The 2sσ level of NaF¹⁹⁺ at R = 0.15 bohr

An electron in ℝ³ has H = −½Δ − 11/r_A − 9/r_B in atomic units, with A and B fixed 0.15 apart. In ξ = (r_A+r_B)/0.15 and η = (r_B−r_A)/0.15, 2sσ has axial angular momentum m = 0, one node in ξ and no node in η. We enclose the 2sσ eigenvalue E.

Bounds are rounded outwards (lower ones down, upper ones up). Gaps and percentages come from the printed numbers, unless stated otherwise.

At R = 0 the level is the 2s state of charge 20, at −50. At large R, 2sσ becomes A's n = 2 parabolic state with n₁ = 1, n₂ = 0, at −121/8.

With E = −(800/9)p², 2r_Ar_B(H−E) splits into
X = −∂(ξ²−1)∂ + p²(ξ²−1) − 3ξ on ξ > 1 and Y = −∂(1−η²)∂ + p²(1−η²) − 0.3η on |η| < 1.
Let α be X's second eigenvalue, and β Y's lowest. Both grow with p, and they cancel at the p of 2sσ. So any p and λ with α ≥ λ ≥ −β prove E ≥ −(800/9)p², and the reverse inequalities prove the reverse.

For a lower bound take p = 0.665 and λ = −0.25, and put ν = 3/2p = 300/133 and x = 1.33(ξ−1). Expand in Laguerre functions, f = e^(−x/2) Σ cₖLₖ(x). X is the diagonal 2.66(k+1/2) − ν(ν−1) − 3, plus D†D with D = x d/dx + x/2 − 167/133. D†D is a sum of squares that link neighbouring k. Dropping the squares that reach k ≥ 3 can only lower X + 0.25. It leaves a diagonal tail ≥ 3.72 and this form, exact in the proof and rounded here:
−4.252c₀² − 1.592c₁² + 1.068c₂² + (1.256c₀ + c₁)² + (0.2556c₁ + 2c₂)².
Gaussian elimination, here and below on the exact form, gives the pivots −2.68 (c₀), 0.0623 (c₁), 0.874 (c₂). Each negative one counts an eigenvalue under λ, and with one negative pivot, α ≥ −0.25.

On series Σ (2l+1)uₗPₗ(η) of Legendre polynomials, Y − 0.25 has the form Σ [(2l+1)(l²+l−0.55)uₗ² + 0.3(l+1)(uₗ−uₗ₊₁)² + 0.442225(l+1)(l+2)(uₗ−uₗ₊₂)²/(2l+3)]. Dropping the squares that reach l ≥ 4 leaves a tail ≥ 19.45 and this symmetric 4×4 band matrix:
l | diagonal | to l+1 | to l+2 | pivot
0 | 0.04482 | −0.3 | −0.2948 | 0.0448
1 | 5.781 | −0.6 | −0.5307 | 3.77
2 | 29.04 | −0.9 | – | 25.3
3 | 81.58 | – | – | 81.4
With no negative pivot, β ≥ 0.25 and E ≥ −(800/9)(0.665)² ≥ −39.31.

For an upper bound keep every square, but set the coefficients with k ≥ 3 or l ≥ 4 to zero, which can only raise α and β. At p = 0.66, λ = −0.29 and ν = 25/11, X + 0.29 gives
−4.283c₀² − 1.643c₁² + 0.9974c₂² + (1.273c₀ + c₁)² + (0.2727c₁ + 2c₂)² + (−0.7273c₂)²,
with pivots −2.66 (c₀), 0.0402 (c₁), −1.88 (c₂), so α < −0.29. Y − 0.29 gives Σ [(2l+1)(l²+l−0.59)uₗ² + 0.3(l+1)(uₗ−uₗ₊₁)² + 0.4356(l+1)(l+2)(uₗ−uₗ₊₂)²/(2l+3)], which is about −0.31 at (u₀, u₁, u₂, u₃) = (10, 1, 0, 0). So β < 0.29 and E < −38.72.

Keeping N Laguerre and L Legendre terms, and tuning p, gives these bounds on E. The spreads are the distances between the two bounds on α, and on β, at the true p.
N | L | α spread | β spread | lower | upper | gap/(−E) | time
0 | 0 | – | – | −58.6 | none | – | 5 ms
3 | 2 | 0.004 | 0.3 | −41.8 | −38.9 | 7.4% | 8 ms
3 | 4 | 0.004 | 9×10⁻⁵ | −39.016 | −38.977 | 0.10% | 7 ms
4 | 4 | 0.0006 | 9×10⁻⁵ | −39.0041 | −38.9980 | 0.016% | 6 ms
5 | 6 | 0.0001 | 3×10⁻⁹ | −39.00153 | −39.00053 | 0.0026% | 8 ms
6 | 6 | 3×10⁻⁵ | 3×10⁻⁹ | −39.00120 | −39.00096 | 0.00062% | 7 ms
8 | 6 | 2×10⁻⁶ | 3×10⁻⁹ | −39.001100 | −39.001082 | 4.6×10⁻⁵% | 7 ms
10 | 6 | 2×10⁻⁷ | 3×10⁻⁹ | −39.0010929 | −39.0010910 | 4.9×10⁻⁶% | 8 ms
The first row, with no squares, solves 6p + 1.5/p − 2.25/p² = 3.3. With long cuts but one whole group of squares omitted, the bound is −51.4 without D†D (32% too low), −41.8 without p²(1−η²) (7.2% too low) and −41.5 without 0.3(1−η) (6.4% too low).

Uncertified, the eigenfunctions of X and Y for 2sσ have ⟨ξ⟩ = 2.665, ⟨ξ²⟩ = 10.70, ⟨η⟩ = 0.109 and ⟨η²⟩ = 0.350. So ⟨1/r_A⟩ = (40/3)(2.665 + 0.109)/(10.70 − 0.350) = 3.57, ⟨1/r_B⟩ = (40/3)(2.665 − 0.109)/(10.70 − 0.350) = 3.29. Their unrounded values give ⟨−½Δ⟩ = 30.0 and, by the virial theorem, dE/dR = 60.

Changing B's charge at R = 0.15, cuts that reach a gap of 0.01% before rounding give:
Z_B | p | N | L | E
0 | 0.41 | 2 | 4 | [−15.127, −15.124]
2.25 | 0.48 | 4 | 5 | [−20.132, −20.130]
4.5 | 0.54 | 5 | 4 | [−25.739, −25.737]
6.75 | 0.60 | 5 | 4 | [−32.000, −31.997]
9 | 0.66 | 5 | 4 | [−39.003, −39.000]